Cutting octadecanonaene into fragments: lower bounds in the Hubbard model

The molecule is C₁₈H₂₀, with the SMILES C=CC=CC=CC=CC=CC=CC=CC=CC=C. Its 18 carbons, numbered in that order, have one π orbital each, and the 17 bonds are 1–2–…–18. The Hamiltonian is H = −t Σ hᵢⱼ + U Σ nᵢ↑nᵢ↓, where hᵢⱼ = Σσ (c†ᵢσ cⱼσ + h.c.) hops along a bond. Here t = 1 and U = 4, so energies are in units of t.

We bound E₀, the lowest energy of this finite lattice model with 18 π electrons, using interacting pieces of at most four atoms.

Bounds are rounded outwards (lower ones down, upper ones up). Gaps and percentages come from the printed numbers.

From above, the best determinant found, which breaks spin symmetry with |n↑ − n↓| up to 0.88, gives −8.001 and a matrix-product state of bond dimension 200 gives E₀ ≤ −9.965, with a hopping energy of −16.9. For a lower bound, put xᵢ = nᵢ − 1 and qᵢ = xᵢ²/2. Since Σxᵢ = 0, the on-site terms equal 4Σqᵢ. If H is cut into pieces, E₀ is at least the sum of their lowest eigenvalues, each taken over all electron numbers N and spins S (Anderson's bound).

Start with the stars (an atom and its neighbours). A piece that lies inside a larger one is dropped. Each term is shared equally among those of the 16 pieces that contain it. Like pieces share a row.

piece | how many | N, S | energy ≥
−h₁₂ − (1/2)h₂₃ + 4q₁ + 2q₂ + (4/3)q₃ | 2 | 3, 1/2 | −1.14785
−(1/2)(h₂₃ + h₃₄) + 2q₂ + (4/3)(q₃ + q₄) | 2 | 3, 1/2 | −0.74327
−(1/2)(h₃₄ + h₄₅) + (4/3)(q₃ + q₄ + q₅) | 12 | 3, 1/2 | −0.79311

So E₀ ≥ −2×1.14785 − 2×0.74327 − 12×0.79311 = −13.29956. The pieces' ground states disagree: ⟨h₂₃⟩ is 0.69 in {1, 2, 3} but 1.03 in {2, 3, 4} (the symmetry-averaged trial state has 0.75), and ⟨q₃⟩ is 0.039 in {1, 2, 3} but 0.132 in {2, 3, 4} (the trial state has 0.097). Moving a little of a term to the piece where it contributes the higher energy raises the sum.

The next table tunes the shares, then adds a free-electron piece that spans the whole graph (its minimum is −Σ|one-electron levels|), and then lets overlapping pieces trade terms Sᵢ·Sⱼ, xᵢxⱼ and longer hops that cancel in the sum.

pieces | how many | atoms in each | equal | tuned | free piece | trades | gap/hopping energy | seconds
bonds | 17 | 2 | −20.55 | −20.48 | −17.64 | −17.64 | 45% | 1.7
stars | 16 | 3 | −13.30 | −11.99 | −11.99 | −11.94 | 12% | 2.6
connected sets of four | 15 | 4 | −13.21 | −11.31 | −11.31 | −10.94 | 5.8% | 4.6

For the connected sets of four, the three steps remove 59%, 0% and 11% of the equal shares' gap.

Here is a whole certificate on the connected sets of four, with the shares from the column “tuned” rounded. Two pieces are left with no terms. Copies are images under the twofold symmetry of H. A piece's slack is its mean in the symmetry-averaged trial state less its bound.

piece | copies | N, S | energy ≥ | slack
−(h₁₂ + h₂₃) − 0.3h₃₄ + 4(q₁ + q₂) + 3q₃ − 0.3q₄ | 2 | 3, 1/2 or 5, 1/2 | −1.505 | 0.076
−0.7h₃₄ − 0.9h₄₅ − 0.3h₅₆ + q₃ + 4.1q₄ + 2.6q₅ − 0.3q₆ | 2 | 4, 0 | −1.322 | 0.182
−0.1(h₄₅ + h₆₇) − 0.2h₅₆ + 0.2q₄ + 0.7q₅ + 0.6q₆ − 0.1q₇ | 2 | 4, 0 | −0.302 | 0.053
−0.5h₅₆ − 0.7h₆₇ − 0.3h₇₈ + 0.7q₅ + 3.6q₆ + 2.5q₇ − 0.1q₈ | 2 | 4, 0 | −0.948 | 0.141
−0.2(h₆₇ + h₈₉) − 0.3h₇₈ + 0.1(q₆ + q₉) + 1.2q₇ + 1.3q₈ | 2 | 4, 0 | −0.501 | 0.102
−0.4h₇₈ − 0.6h₈₉ − 0.3h₉,₁₀ + 0.4q₇ + 2.7q₈ + 2.4q₉ + 0.1q₁₀ | 2 | 4, 0 | −0.845 | 0.126
−0.2(h₈₉ + h₁₀,₁₁) − 0.4h₉,₁₀ + 0.1(q₈ + q₁₁) + 1.4(q₉ + q₁₀) | 1 | 4, 0 | −0.570 | 0.091

So E₀ ≥ −2×1.505 − 2×1.322 − 2×0.302 − 2×0.948 − 2×0.501 − 2×0.845 − 0.570 = −11.416. The slacks of all copies add up to 1.451, which is this certificate's gap, and 25% of that lies in the piece on {3, 4, 5, 6} and its image. The best entry in the table of all the cuts gives −10.94 ≤ E₀ ≤ −9.965.